Lattice gas on a chain with the infinite-range repulsion 64(1/2)ʳ, altered at short range

Each site of an infinite chain holds at most one classical particle, and every pair at distance r costs V(r) = 64(1/2)ʳ, except that V(2) = 4 and V(3) = 4. Bound the least energy per site, E₀, over all configurations of density θ = 1/4, 3/10, 2/3 or 3/4.

Bounds, including those on the terms of a sum, are rounded outwards (lower ones down, upper ones up) after allowing for numerical error, so even a round value can move by one in the last place. Gaps come from the printed bounds.

Number the particles along the chain. The distance from one to its k-th successor is an integer with mean k/θ. If a potential U is convex, Jensen's inequality says that it costs least when that distance takes only the two nearest integers. Summing over k gives Hubbard's lower bound.

Here V = 32, 4, 4, 4, 2, 1, … is not convex, as its second difference is −2 at r = 4. The greatest convex U below V differs from it in U(3) = 13/4, U(4) = 5/2 and U(5) = 7/4.

Another bound treats distances below R exactly, by a linear program over the frequencies of R-site windows. The positive tail can be dropped, or kept as a convex potential by extending it linearly inwards. For R = 4 the extension is 10, 8 and 6 at r = 1, 2 and 3, which leaves 22, −4 and −2 for the windows. Hubbard's bound on the convex part is then added to theirs.

At θ = 1/4, k = 1 costs at least U(4) = 2.5 per particle. Each further step in k adds 4 to the distances, and all those terms add at least 0.26666. The sum, times θ, gives E₀ ≥ 0.69166. The most even pattern, 1000 repeated, has E ≤ 1.06667. Repeating 10100000 does better, with E ≤ 0.69608. So Hubbard's bound leaves a gap of 0.63% of that energy. The table gives the lower bounds from windows, with their gaps.

R | tail dropped | tail kept
4 | 0 (100%) | 0.06666 (90%)
6 | 0.50000 (28%) | 0.69166 (0.63%)
8 | 0.62500 (10%) | 0.69166 (0.63%)
10 | 0.68750 (1.2%) | 0.69166 (0.63%)

So 0.69166 ≤ E₀ ≤ 0.69608.

At θ = 3/10, k = 1 to 3 cost at least (2U(3) + U(4))/3 = 3, (U(6) + 2U(7))/3 ≥ 0.66666 and U(10) = 0.0625 per particle. Each further 3 in k adds 10 to the distances, and all those terms add at least 0.00722. The sum, times θ, gives E₀ ≥ 1.1209. The most even pattern, 1001001000 repeated, has E ≤ 1.4210. Domains that repeat 1010000 on 7/10 and 101001010000 on 3/10 of the chain do better, with E ≤ 1.2106. So Hubbard's bound leaves a gap of 7.4%.

R | tail dropped | tail kept
4 | 0.4000 (67%) | 0.6209 (49%)
6 | 1.0000 (17%) | 1.1959 (1.2%)
8 | 1.1799 (2.5%) | 1.1990 (0.96%)
10 | 1.2031 (0.62%) | 1.2084 (0.18%)

So 1.2084 ≤ E₀ ≤ 1.2106.

At θ = 2/3, k = 1 to 2 cost at least (U(1) + U(2))/2 = 18 and U(3) = 3.25 per particle. Each further 2 in k adds 3 to the distances, and all those terms add at least 3.696. The sum, times θ, gives E₀ ≥ 16.630. The most even pattern, 110 repeated, has E ≤ 17.715. Repeating 111101011010 does better, with E ≤ 17.653. So Hubbard's bound leaves a gap of 5.8%.

R | tail dropped | tail kept
4 | 14.000 (21%) | 17.047 (3.4%)
6 | 16.666 (5.6%) | 17.630 (0.13%)
8 | 17.433 (1.2%) | 17.641 (0.068%)
10 | 17.593 (0.34%) | 17.651 (0.011%)

So 17.651 ≤ E₀ ≤ 17.653.

At θ = 3/4, k = 1 to 3 cost at least (2U(1) + U(2))/3 ≥ 22.6666, (U(2) + 2U(3))/3 = 3.5 and U(4) = 2.5 per particle. Each further 3 in k adds 4 to the distances, and all those terms add at least 2.5888. The sum, times θ, gives E₀ ≥ 23.441. The most even pattern, 1110 repeated, has E ≤ 25.067. Repeating 11111010 does better, with E ≤ 24.697. So Hubbard's bound leaves a gap of 5.1%.

R | tail dropped | tail kept
4 | 20.000 (19%) | 24.066 (2.6%)
6 | 23.500 (4.8%) | 24.691 (0.024%)
8 | 24.375 (1.3%) | 24.691 (0.024%)
10 | 24.625 (0.29%) | 24.691 (0.024%)

So 24.691 ≤ E₀ ≤ 24.697.

The linear programs took 0.6 s.